Completing the square for a three-term power-law potential in three dimensions

(a) A particle in three dimensions has H = −∇² + V with V = r⁴/4 − 9r − 1/r (ħ²/2m = 1). E₀ is its lowest energy with angular momentum ℓ = 3. Bound E₀ from below by factorizing H, and from above by a trial state.
(b) As in (a), with V = r⁴/2 − 9r − 1/r.
(c) As in (a), with V = 4r⁴ − 9r − 1/r.

Bounds are rounded outwards (lower ones down, upper ones up). Gaps, and the percentages by which bounds miss, come from the rounded numbers as printed.

(a) Writing ψ = r³Yf(r), with Y a spherical harmonic, makes f a radial function in 9 dimensions, with ∇²f = f″ + 8f′/r and weight r⁸.

For real W(r), integrating ‖f′ + Wf‖² by parts gives H = A†A + U, with A = d/dr + W and U = V + div W − W², where div W = W′ + 8W/r (it is enough to treat f that vanish near r = 0). As A†A ≥ 0, E₀ ≥ inf U, and a number lies under U if the difference can be written with no negative term.

With W = a, U = r⁴/4 − 9r − a² + (8a − 1)/r, and inf U is largest near a = 1.77. For W = 2,
  div W = 16/r and W² = 4
  U = r⁴/4 − 9r − 4 + 15/r
  r(U + 23/2) = r⁵/4 − 9r² + 15r/2 + 15 = r(r − 7/3)²(r²/4 + 7r/6 + 49/12) + (100/27)(r − 2)² + r/12 + 5/27 ≥ 0
so E₀ ≥ −23/2 = −11.5.

With W = kr² + b + a/r, U = (1/4 − k²)r⁴ − 2bkr² + (−2ak + 10k − 9)r − b² + (−2ab + 8b − 1)/r + (7a − a²)/r², and inf U is largest near a = 0.249, b = −0.727 and k = 0.500. For W = r²/2 − 3/4 + 11/(40r),
  div W = 5r − 6/r + 77/(40r²) and W² = r⁴/4 − 3r²/4 + 11r/40 + 9/16 − 33/(80r) + 121/(1600r²)
  U = 3r²/4 − 171r/40 − 9/16 − 527/(80r) + 2959/(1600r²)
  r²(U + 1791/200) = 3r⁴/4 − 171r³/40 + 3357r²/400 − 527r/80 + 2959/1600 = (3/4)(r² − 57r/20 + 3/2)² + (7/148)(r − 37/20)² + 197r²/59200 ≥ 0
so E₀ ≥ −1791/200 = −8.955.

Upper bound. The mean energy of any trial state is at least E₀. The state f = e^(−a²r²/2) has ⟨rⁿ⁺²⟩/⟨rⁿ⟩ = (n + 9)/(2a²) and ⟨r⟩ = 128/(35√π·a), and kinetic energy 9a²/2. So ⟨H⟩ = 9a²/2 + 99/(16a⁴) − 1152/(35√π·a) − 32a/(35√π), which has a minimum near a = 0.978, and a = 1 gives E₀ ≤ 9/2 + 99/16 − 1152/(35√π) − 32/(35√π) < −8.398.

A more flexible state does better. Take f = (1 − r/4)φ with φ = r⁸ e^(−5r), so that f′/φ = 5r/4 − 29/4 + 8/r. Averaging over the normalized φ², ⟨rⁿ⁺¹⟩/⟨rⁿ⟩ = (n + 25)/10, so ⟨1/r²⟩ = 25/138, ⟨1/r⟩ = 5/12, ⟨r⟩ = 5/2, ⟨r²⟩ = 13/2, ⟨r³⟩ = 351/20, ⟨r⁴⟩ = 2457/50, ⟨r⁵⟩ = 71253/500 and ⟨r⁶⟩ = 213759/500. Then
  norm = ⟨r²/16 − r/2 + 1⟩ = 13/32 − 5/4 + 1 = 5/32
  kinetic = ⟨25r²/16 − 145r/8 + 1161/16 − 116/r + 64/r²⟩ = 325/32 − 725/16 + 1161/16 − 145/3 + 800/69 = 491/736
  potential = ⟨r⁶/64 − r⁵/8 + r⁴/4 − 9r³/16 + 9r²/2 − 145r/16 + 1/2 − 1/r⟩ = 213759/32000 − 71253/4000 + 2457/200 − 3159/320 + 117/4 − 725/32 + 1/2 − 5/12 = −39227/19200
and E₀ ≤ (491/736 − 39227/19200)/(5/32) < −8.806.

So −8.955 ≤ E₀ ≤ −8.806, a gap of 3.4% of the kinetic energy (4.35). Numerically (uncertified) E₀ ≈ −8.8939. On the same scale the lower bounds −11.500 and −8.955 miss it by 60% and 1.4%, and the upper bounds −8.398 and −8.806 by 11% and 2.0%. In the numerical state, and for the last W, ⟨A†A⟩ makes up 1% of E₀ + 1791/200 and ⟨U + 1791/200⟩ the other 99%.

(b) With W = a, U = r⁴/2 − 9r − a² + (8a − 1)/r, and inf U is largest near a = 2.12. For W = 2,
  div W = 16/r and W² = 4
  U = r⁴/2 − 9r − 4 + 15/r
  r(U + 7) = r⁵/2 − 9r² + 3r + 15 = (r − 15/8)²(r³/2 + 15r²/8 + 675r/128 + 1071/256) + 1221r/8192 + 4785/16384 ≥ 0
so E₀ ≥ −7.

Upper bound. The state f = e^(−a²r²/2) has ⟨rⁿ⁺²⟩/⟨rⁿ⟩ = (n + 9)/(2a²) and ⟨r⟩ = 128/(35√π·a), and kinetic energy 9a²/2. So ⟨H⟩ = 9a²/2 + 99/(8a⁴) − 1152/(35√π·a) − 32a/(35√π), which has a minimum near a = 1.16, and a = 6/5 gives E₀ ≤ 162/25 + 6875/1152 − 192/(7√π) − 192/(175√π) < −3.64.

So −7.00 ≤ E₀ ≤ −3.64, a gap of 56% of the kinetic energy (6.02). Numerically (uncertified) E₀ ≈ −4.069. On the same scale the lower bound misses it by 49%, and the upper by 7.1%. In the numerical state, ⟨A†A⟩ makes up 32% of E₀ + 7 and ⟨U + 7⟩ the other 68%.

(c) With W = a, U = 4r⁴ − 9r − a² + (8a − 1)/r, and inf U is largest near a = 3.35. For W = 3,
  div W = 24/r and W² = 9
  U = 4r⁴ − 9r − 9 + 23/r
  r(U − 7) = 4r⁵ − 9r² − 16r + 23 = (r − 7/6)²(4r³ + 28r²/3 + 49r/3 + 443/27) + 17r/324 + 649/972 ≥ 0
so E₀ ≥ 7.

Upper bound. The state f = e^(−a²r²/2) has ⟨rⁿ⁺²⟩/⟨rⁿ⟩ = (n + 9)/(2a²) and ⟨r⟩ = 128/(35√π·a), and kinetic energy 9a²/2. So ⟨H⟩ = 9a²/2 + 99/a⁴ − 1152/(35√π·a) − 32a/(35√π), which has a minimum near a = 1.79, and a = 9/5 gives E₀ ≤ 729/50 + 6875/729 − 128/(7√π) − 288/(175√π) < 12.77.

So 7.00 ≤ E₀ ≤ 12.77, a gap of 40% of the kinetic energy (14.4). Numerically (uncertified) E₀ ≈ 12.510. On the same scale the lower bound misses it by 38%, and the upper by 1.8%. In the numerical state, ⟨A†A⟩ makes up 32% of E₀ − 7 and ⟨U − 7⟩ the other 68%.